Bounds on ground-state correlations in the spinless t–V model on a chain with hexagons and five sites per cell at n = 1/2

Spinless fermions move on an infinite one-dimensional lattice with sites A, B, C, D and E in each cell. Each cell's bonds, with the far end's cell offset in brackets, are of four types:
  α: A–B
  β: B–C
  γ: C–D, C–E
  δ: D–E(1), E–D(1)
Coordination numbers are 1 for A, 2 for B, and 3 for C, D and E.

  H = Σ_bonds [−t T_ij + V q_i q_j],

with T_ij = c†_i c_j + h.c. and q_i = n_i − ½. Here t = 1 and V = 0.5. There are n = 1/2 fermions per site, or 5/2 per cell, and e is the ground-state energy per site. What can be proved about ⟨q(A0) q(B0)⟩ and ⟨T(D0,E1)⟩ and about other local means, in any ground state averaged over the translations and point symmetries of H? Sites are named by position, so B1 is site B of cell 1.

Bounds and proved ranges are rounded outwards (lower ends down, upper ends up). Percentages and ratios come from the printed numbers.

Averaging also over the particle–hole symmetry changes none of the means bounded here. The state's expectation values (moments) have the given density, and obey four more kinds of constraint. Minimizing and maximizing a mean over all symmetric moments that do so is a semidefinite program, whose dual certifies the range.

Positivity: ⟨O†O⟩ ≥ 0 for every O on one bond, and for all linear combinations of the following. Operators are taken from windows: those of radius 0 to 7, counted in bonds, around the site C0 hold 1, 4, 9, 15, 23, 33, 43 and 53 sites. The largest supplies c_i. That of radius 5 supplies n_i; c†_i c_j; c_i c_j; q_i c_j. Here a pair i, j is a bond. Adjoints are included. These involve 580 moments and give e ≥ −0.74835.

Energy: a ground state lies below every trial state. Uncorrelated sites, filled at random, have energy 0. A Hartree–Fock state with about equal densities on equivalent sites gives e ≤ −0.74064. Matrix-product states of bond dimension 16, 40 and 100 give e ≤ −0.73848, −0.74301 and −0.74345. So the moments' energy is held below −0.74345.

Stationarity: ⟨[H, O]⟩ = 0 for every number-conserving O. A search among O of low degree gave 21 independent equations with no new moments, raising the bound to −0.74810. An example follows.
O = q_k c†_i c_j − h.c., with i = B0, j = C0, k = A0, gives after merging equivalent terms
  2⟨q(A0) q(B0)⟩ − 2⟨q(A0) q(C0)⟩ + 0.125⟨T(B0,C0)⟩ − ⟨q(B0) T(A0,C0)⟩ + 2⟨q(A0) T(B0,D0)⟩ − ⟨q(A0) q(D0) T(B0,C0)⟩ = 0.
From the best trial state's unrounded means these terms are about −0.42, −0.03, 0.05, 0.17, 0.19 and 0.04, which cancel to two decimals. Without stationarity, the moments found at the lowest and highest ⟨q(A0) q(B0)⟩ make it −0.19 and 0.23.

Stability: the state is a ground state of H − μN for some chemical potential μ, so ⟨O†[H − μN, O]⟩ ≥ 0. This is imposed for linear combinations of one-site operators from the window of radius 5. Particle–hole symmetry allows μ = 0, so they may add or remove particles. For Hermitian O it is the sum rule ⟨[O, [H, O]]⟩ ≥ 0:
  O = q(A0) gives ⟨T(A0,B0)⟩ ≥ 0.

The table has the proved ranges as constraints are added, and then as some are weakened again.
constraints | ⟨q(A0) q(B0)⟩ | ⟨T(D0,E1)⟩ | seconds
single bonds and energy | −0.2500 to 0.2500 | −0.5164 to 1.0000 | <0.1
positivity and energy | −0.2324 to −0.1739 | 0.4265 to 0.5310 | 2
+ stationarity | −0.2149 to −0.1969 | 0.4550 to 0.4977 | 2
+ stability | −0.2144 to −0.1979 | 0.4550 to 0.4977 | 3
no energy ceiling | −0.2148 to −0.1877 | 0.3803 to 0.5103 | 3
no energy ceiling and no stability | −0.2500 to 0.2500 | −0.6420 to 0.6420 | 2
For ⟨q(A0) q(B0)⟩, stationarity narrows the range by 69%, and stability then narrows it by 8.3%. With no ceiling it is 1.6 times as wide, and there stability cuts 95% of the range. For ⟨T(D0,E1)⟩, stationarity narrows the range by 59%. With no ceiling it is 3.0 times as wide, and there stability cuts 90% of the range.

With all constraints, the proved ranges are these, beside uncertified values.
mean | bonds apart | proved range | best trial state | mean field
⟨T(D0,E1)⟩ | 1 | 0.4550 to 0.4977 | 0.4818 | 0.4843
⟨T(C0,D0)⟩ | 1 | 0.539 to 0.583 | 0.574 | 0.578
⟨T(A0,B0)⟩ | 1 | 0.873 to 0.915 | 0.907 | 0.909
⟨T(B0,C0)⟩ | 1 | 0.384 to 0.428 | 0.404 | 0.404
⟨q(A0) q(B0)⟩ | 1 | −0.2144 to −0.1979 | −0.2091 | −0.2067
⟨q(C0) q(D0)⟩ | 1 | −0.132 to −0.077 | −0.093 | −0.083
⟨q(D0) q(E1)⟩ | 1 | −0.114 to −0.054 | −0.070 | −0.059
⟨q(B0) q(C0)⟩ | 1 | −0.067 to −0.044 | −0.053 | −0.041
⟨q(C0) q(D1)⟩ | 2 | −0.047 to 0.068 | 0.008 | 0.000
⟨q(B0) q(D0)⟩ | 2 | −0.024 to 0.038 | 0.007 | 0.000
⟨q(D0) q(E0)⟩ | 2 | −0.081 to 0.099 | 0.010 | 0.000
⟨q(A0) q(C0)⟩ | 2 | −0.013 to 0.026 | 0.014 | 0.000
⟨q(D0) q(D2)⟩ | 2 | −0.067 to 0.081 | 0.006 | 0.000

The ranges prove, for instance, ⟨T(D0,E1)⟩ > ⟨T(B0,C0)⟩, ⟨T(C0,D0)⟩ > ⟨T(D0,E1)⟩, ⟨T(C0,D0)⟩ > ⟨T(B0,C0)⟩ and ⟨T(A0,B0)⟩ > ⟨T(D0,E1)⟩. They exclude the mean-field value of ⟨q(B0) q(C0)⟩. The energy itself is known to 0.63% of the 0.74345 gained over the uncorrelated sites: −0.74810 ≤ e ≤ −0.74345.